Electrons at fillings 1/4, 4/11 and 4/7 of the n = 3 Landau level, with Yukawa repulsion

Spin-polarized electrons on the infinite plane are confined to the n = 3 Landau level, with ν particles per flux quantum. Lengths are in magnetic lengths ℓ, and energies in e²/ℓ. The pair potential is v(r) = exp(−0.5r)/r, with transform v̂(k) = 2π/√(k² + 0.25). The level's form factor is F = 1 − (3/2)x + (3/8)x² − (1/48)x³, with x = k². We bound ε, the least interaction energy per particle less the uniform mean field, in this projected model.

Bounds are rounded outwards: lower ones and their terms down, and upper ones (the trial states' energies) up. Gaps and percentages come from the printed numbers.

The guiding centres Rⱼ have a structure factor s = ⟨|Σⱼ exp(ik·Rⱼ)|²⟩/N ≥ 0, averaged over angles and without the mean density's peak. Write x = k² and [f] = ∫s f exp(−x/2) dx. A particle has on average aₘ = 2ν − 2(−1)ᵐ + [Lₘ] ≥ 0 partners of relative angular momentum m, with Laguerre's Lₘ(x). The statistics make aₘ = 0 for even m. Pairs of holes can't be negative in number either, so aₘ ≥ 8 − 4/ν for odd m. With U = (1 − (3/2)x + (3/8)x² − (1/48)x³)² v̂/(4π), ε = ε₀ + [U]/2, where ε₀ = −½∫U exp(−x/2) dx = −0.22912, rounded down. Since s ≥ 0, any W ≤ U has [W] ≤ [U]. A certificate is a W whose moment the constraints bound from below. Interval arithmetic proves each inequality for all x > 0.

Those are the pair constraints. For three-fermion operators O, ⟨O†O + OO†⟩ ≥ 0 gives matrix conditions on the same unknowns. T2 is for a pair with odd m and a hole with angular momentum j about it, up to some m + j. Its diagonal is aₘ/4 + [ψ] ≥ 1, where ψ = 2(i!/(i + l)!) xˡ Lᵢ⁽ˡ⁾(x)² exp(−x/2), i = min(m, j) and l = |m − j|. T1 is for three particles, up to some total angular momentum, and starts with 3a₁ + a₃ ≥ 16 − 16/(3ν).

ν = 1/4.
W = 0.0605L₀ + 0.03L₂ + 0.0055L₃ + 0.0295L₄ + 0.0134L₅ + 0.0453L₆ + 0.0085L₇ = 0.1927 − 0.5928x + 1.2155x²/2 − 1.461x³/6 + 1.0735x⁴/24 − 0.4637x⁵/120 + 0.1048x⁶/720 − 0.0085x⁷/5040 ≤ U

x | 0.5 | 0.8 | 2 | 4.4 | 7 | 10.2 | 15
U | 0.0672 | 0.0004 | 0.1481 | 0.0030 | 0.5552 | 1.051 | 7.083
W | 0.0205 | −0.0002 | 0.0912 | 0.0027 | 0.4876 | 1.046 | 6.108

So [W] = 0.2758 − 0.3854ν + 0.0055a₃ + 0.0134a₅ + 0.0085a₇, and ε ≥ −0.22912 + 0.08972 = −0.13940.

ν = 4/11. Use T2 for m = 5 and j = 4, with ψ = (2/5)x(5 − 10x + 5x² − (5/6)x³ + (1/24)x⁴)² exp(−x/2). The optimum with pair constraints alone violates it, with a₅/4 + [ψ] = 0.765.
W = 0.0447L₀ + 0.0276L₂ + 0.0214L₄ + 0.00705L₅ + 0.0402L₆ + 0.005L₇ + 0.0066ψ = 0.14595 − 0.45225x + 0.9345x²/2 − 1.1351x³/6 + 0.83465x⁴/24 − 0.35325x⁵/120 + 0.0752x⁶/720 − 0.005x⁷/5040 + 0.0066ψ ≤ U

x | 0.5 | 0.8 | 2 | 4.7 | 7 | 10.3 | 15
U | 0.0672 | 0.0004 | 0.1481 | 0.0011 | 0.5552 | 1.016 | 7.083
W | 0.0164 | −0.0003 | 0.0677 | 0.0007 | 0.4992 | 1.015 | 7.043

So [W] = 0.2503 − 0.2919ν + 0.0054a₅ + 0.005a₇ + 0.0066(a₅/4 + [ψ] − 1), and ε ≥ −0.22912 + 0.07207 = −0.15705.

ν = 4/7. Use T2 for m = 5 and j = 4, with ψ = (2/5)x(5 − 10x + 5x² − (5/6)x³ + (1/24)x⁴)² exp(−x/2). The optimum with pair constraints alone violates it, with a₅/4 + [ψ] = 0.682.
W = 0.0445L₀ + 0.0274L₂ + 0.0212L₄ + 0.0071L₅ + 0.0401L₆ + 0.0049L₇ + 0.0072ψ = 0.1452 − 0.45x + 0.93x²/2 − 1.1293x³/6 + 0.8297x⁴/24 − 0.3506x⁵/120 + 0.0744x⁶/720 − 0.0049x⁷/5040 + 0.0072ψ ≤ U

x | 0.5 | 0.8 | 2 | 4.7 | 7 | 10.2 | 15
U | 0.0672 | 0.0004 | 0.1481 | 0.0011 | 0.5552 | 1.051 | 7.083
W | 0.0165 | −0.0003 | 0.0677 | 0.0008 | 0.4988 | 1.048 | 7.046

So [W] ≥ 0.09385 + 0.0053(a₅ − 1) + 0.0049(a₇ − 1) + 0.0072(a₅/4 + [ψ] − 1), and ε ≥ −0.22912 + 0.04692 = −0.18220.

Upper bounds come from Hartree–Fock states. Uniform occupation gives νε₀, and each density wave adds its direct energy less its exchange. Laughlin's 1/p state has aₘ = 0 for m < p, so its energy is at most the largest that the constraints then allow.

State | ν = 1/4 | ν = 4/11 | ν = 4/7
uniform occupation | −0.0572 | −0.0833 | −0.1309
stripes | −0.1081 (period 6.9) | −0.1321 (period 7.1) | −0.1650 (period 7.2)
triangular Wigner crystal | −0.0871 | −0.1085 | −0.1513 (of holes)
triangular crystal of 2-particle bubbles | −0.1154 | −0.1189 | −0.1502 (of holes)
triangular crystal of 3-particle bubbles | −0.1123 | −0.1340 | −0.1615 (of holes)
triangular crystal of 4-particle bubbles | −0.0903 | −0.1330 | −0.1647 (of holes)
triangular crystal of 5-particle bubbles | −0.0628 | −0.1222 | −0.1616 (of holes)
Laughlin fluid | 0.0239 (1/3 with quasiholes) | – | –
domains of Laughlin's 1/3 and 2/3 | – | −0.0484 | −0.0905

Optimized lower bounds follow, first from the pair constraints up to a given m, and last with one group of them left out.

Constraints | ν = 1/4 | ν = 4/11 | ν = 4/7 | Time
s ≥ 0 alone | −0.2292 | −0.2292 | −0.2292 | –
m ≤ 1 | −0.2292 | −0.2292 | −0.2292 | 0.04 s
m ≤ 3 | −0.2292 | −0.2292 | −0.2292 | 0.04 s
m ≤ 5 | −0.2292 | −0.2292 | −0.2292 | 0.05 s
m ≤ 7 | −0.1393 | −0.1579 | −0.1829 | 0.09 s
m ≤ 11 | −0.1330 | −0.1566 | −0.1826 | 0.1 s
m ≤ 15 | −0.1328 | −0.1565 | −0.1826 | 0.1 s
m ≤ 19 | −0.1328 | −0.1565 | −0.1826 | 0.2 s
pairs and T1 to 15 | −0.1328 | −0.1557 | −0.1766 | 0.3 s
pairs and T2 to 4 | −0.1328 | −0.1562 | −0.1826 | 0.2 s
pairs and T2 to 10 | −0.1310 | −0.1497 | −0.1759 | 0.8 s
pairs and T1 to 15 and T2 to 16 | −0.1303 | −0.1482 | −0.1744 | 1.4 s
m ≤ 19 without the statistics' zeros | −0.1329 | −0.1567 | −0.1826 | –
m ≤ 19 without aₘ ≥ 0 | −0.1512 | −0.1630 | −0.1826 | –
m ≤ 19 without hole pairs | – | – | −0.1846 | –

With gaps relative to the best trial state's gain over uniform occupation:
At ν = 1/4, −0.1303 ≤ ε ≤ −0.1154 (26%); T1 and T2 close 14% of the gap that pairs leave.
At ν = 4/11, −0.1482 ≤ ε ≤ −0.1340 (28%); T1 and T2 close 37% of the gap that pairs leave.
At ν = 4/7, −0.1744 ≤ ε ≤ −0.1650 (28%); T1 and T2 close 47% of the gap that pairs leave.

The first amplitudes at the relaxations' optima are uncertified, and 0 means under 0.0005.

m | 1 | 3 | 5 | 7
pseudopotential Vₘ | 0.0941 | 0.0795 | 0.0742 | 0.0527
ν = 1/4: aₘ with pair constraints | 1.13 | 0 | 0 | 0
with T1 and T2 | 1.22 | 0 | 0 | 0
in the best trial state | 1.00 | 0.05 | 0.28 | 0.75
ν = 4/11: aₘ with pair constraints | 2.04 | 0.33 | 0 | 0
with T1 and T2 | 1.62 | 0.84 | 0.32 | 0.07
in the best trial state | 1.52 | 0.70 | 0.70 | 1.21
ν = 4/7: aₘ with pair constraints | 2.50 | 1.98 | 1.00 | 1.00
with T1 and T2 | 2.37 | 1.87 | 1.57 | 1.32
in the best trial state | 2.46 | 1.83 | 1.76 | 1.94